Anisotropic intensity-dependent Rabi model: which of two sectors lies lower

A doublet (σz = ±1, σ₊ = σ₋† = |↑⟩⟨↓|) couples to an untruncated oscillator a. In units of a's quantum,
H = a†a + 0.1σz + 0.6(a√(a†a)σ₊ + √(a†a)a†σ₋) + 0.3(√(a†a)a†σ₊ + a√(a†a)σ₋).
E₁ is the lowest energy among the states that H connects to |0,↓⟩ (no quanta), and E₂ the same for |0,↑⟩. Enclose E₂ − E₁.

Bounds are rounded outwards (lower ones down, upper ones up), and pivots are rounded down. Gaps come from the printed numbers.

First sector. a√(a†a)σ₊ annihilates |0,↓⟩, and √(a†a)a†σ₊ and √(a†a)a†σ₋ alternately generate |0,↓⟩, |1,↑⟩, |2,↓⟩, |3,↑⟩, |4,↓⟩, …. In this chain d(n) = ⟨n|H|n⟩ and β(n) = ⟨n−1|H|n⟩², counting sites from 0.
|2j,↓⟩: d(2j) = 2j − 0.1, β(2j) = 0.36(2j)².
|2j+1,↑⟩: d(2j+1) = (2j+1) + 0.1 = 2j + 1.1, β(2j+1) = 0.09(2j+1)².
Thus d = −0.1, 1.1, 1.9, 3.1, 3.9, 5.1, 5.9, 7.1, … and β = 0, 0.09, 1.44, 0.81, 5.76, 2.25, 12.96, 4.41, ….

Second sector. a√(a†a)σ₋ annihilates |0,↑⟩, and √(a†a)a†σ₋ and √(a†a)a†σ₊ alternately generate |0,↑⟩, |1,↓⟩, |2,↑⟩, |3,↓⟩, |4,↑⟩, ….
|2j,↑⟩: d(2j) = 2j + 0.1, β(2j) = 0.09(2j)².
|2j+1,↓⟩: d(2j+1) = (2j+1) − 0.1 = 2j + 0.9, β(2j+1) = 0.36(2j+1)².
Thus d = 0.1, 0.9, 2.1, 2.9, 4.1, 4.9, 6.1, 6.9, … and β = 0, 0.36, 0.36, 3.24, 1.44, 9, 3.24, 17.64, ….

In the second sector, ψ = (50, −34, 18, −12, 6, −4, 2, −1) has Σψ² = 4181 and Σdψ² = 250 + 1040.4 + 680.4 + 417.6 + 147.6 + 78.4 + 24.4 + 6.9 = 2645.7, and the links subtract 2(1700√0.36 + 612√0.36 + 216√3.24 + 72√1.44 + 24√9 + 8√3.24 + 2√17.64) ≥ 3914.4, so ⟨H⟩ ≤ (2645.7 − 3914.4)/4181 ≤ −0.303. For any weight q > 0, a link can lower the energy by at most qψ(n)² + (β/q)ψ(n−1)², by a completed square. So H ≥ diag R, with R(n) = d(n) − q(n) − β(n+1)/q(n+1) and q(0) = 0. In the first sector, q(2j) = 0.8(2j) and q(2j+1) = 0.5(2j+1) give
R(2j) = 2j − 0.1 − 0.8(2j) − 0.18(2j+1) = 0.04j − 0.28,
R(2j+1) = 2j + 1.1 − 0.5(2j+1) − 0.45(2j+2) = 0.1j − 0.3.
Beyond site 8, R(n) ≥ R(10) = −0.08 ≥ x = −0.275, so there the pivots of H − x, eliminated inwards by p(n) = d(n) − x − β(n+1)/p(n+1), are at least q(n). From q(9) = 4.5, rounding down:
p(8): 8.175 − 7.29/4.5 → 6.555
p(7): 7.375 − 23.04/6.555 → 3.86
p(6): 6.175 − 4.41/3.86 → 5.032
p(5): 5.375 − 12.96/5.032 → 2.799
p(4): 4.175 − 2.25/2.799 → 3.371
p(3): 3.375 − 5.76/3.371 → 1.666
p(2): 2.175 − 0.81/1.666 → 1.688
p(1): 1.375 − 1.44/1.688 → 0.521
p(0): 0.175 − 0.09/0.521 → 0.002
All are positive, so E₁ ≥ −0.275 > −0.303 ≥ E₂.

Conversely, for E₁, ψ = (50, −29, 20, −11, 8, −4, 3, −1, 1) has Σψ² = 3953 and Σdψ² = −250 + 925.1 + 760 + 375.1 + 249.6 + 81.6 + 53.1 + 7.1 + 7.9 = 2209.5, and the links subtract 2(1450√0.09 + 580√1.44 + 220√0.81 + 88√5.76 + 32√2.25 + 12√12.96 + 3√4.41 + 1√23.04) ≥ 3285, so ⟨H⟩ ≤ (2209.5 − 3285)/3953 ≤ −0.272. For E₂, q(2j) = 0.5(2j) and q(2j+1) = 0.8(2j+1) give
R(2j) = 2j + 0.1 − 0.5(2j) − 0.45(2j+1) = 0.1j − 0.35,
R(2j+1) = 2j + 0.9 − 0.8(2j+1) − 0.18(2j+2) = 0.04j − 0.26.
Beyond site 8, R(n) ≥ R(9) = −0.1 ≥ x = −0.306, and from q(9) = 7.2:
p(8): 8.406 − 29.16/7.2 → 4.356
p(7): 7.206 − 5.76/4.356 → 5.883
p(6): 6.406 − 17.64/5.883 → 3.407
p(5): 5.206 − 3.24/3.407 → 4.255
p(4): 4.406 − 9/4.255 → 2.29
p(3): 3.206 − 1.44/2.29 → 2.577
p(2): 2.406 − 3.24/2.577 → 1.148
p(1): 1.206 − 0.36/1.148 → 0.892
p(0): 0.406 − 0.36/0.892 → 0.002
Hence 0.028 ≤ E₁ − E₂ ≤ −0.272 + 0.306 = 0.034.

With more digits, and the two gaps' sum relative to the splitting of about 0.0311:
last site kept | E₁ | E₂ | both gaps/splitting | decided | time
1 | [−0.29, −0.17] | [−0.320, −0.221] | 7.0 | no | 6 ms
3 | [−0.277, −0.250] | [−0.308, −0.288] | 1.5 | yes | 7 ms
6 | [−0.2736, −0.2715] | [−0.3046, −0.3025] | 0.14 | yes | 7 ms
10 | [−0.273232, −0.273165] | [−0.304333, −0.304270] | 0.0042 | yes | 8 ms
14 | [−0.2732203, −0.2732184] | [−0.3043248, −0.3043231] | 1.2e-4 | yes | 8 ms
So −0.0311064 ≤ E₂ − E₁ ≤ −0.0311028 from the last row, against 0.2 without the coupling. The last row's upper states have ⟨a†a⟩ ≈ 0.622 and ⟨σz⟩ ≈ −0.508, against ⟨a†a⟩ ≈ 0.611 and ⟨σz⟩ ≈ 0.371 (uncertified).

With the couplings scaled by λ:
λ | E₂ − E₁
0.25 | [0.177, 0.178]
0.5 | [0.116, 0.117]
0.75 | [0.0352, 0.0353]
1 | [−0.0312, −0.0311]
Both levels are continuous in λ, so they cross between λ = 0.75 and 1.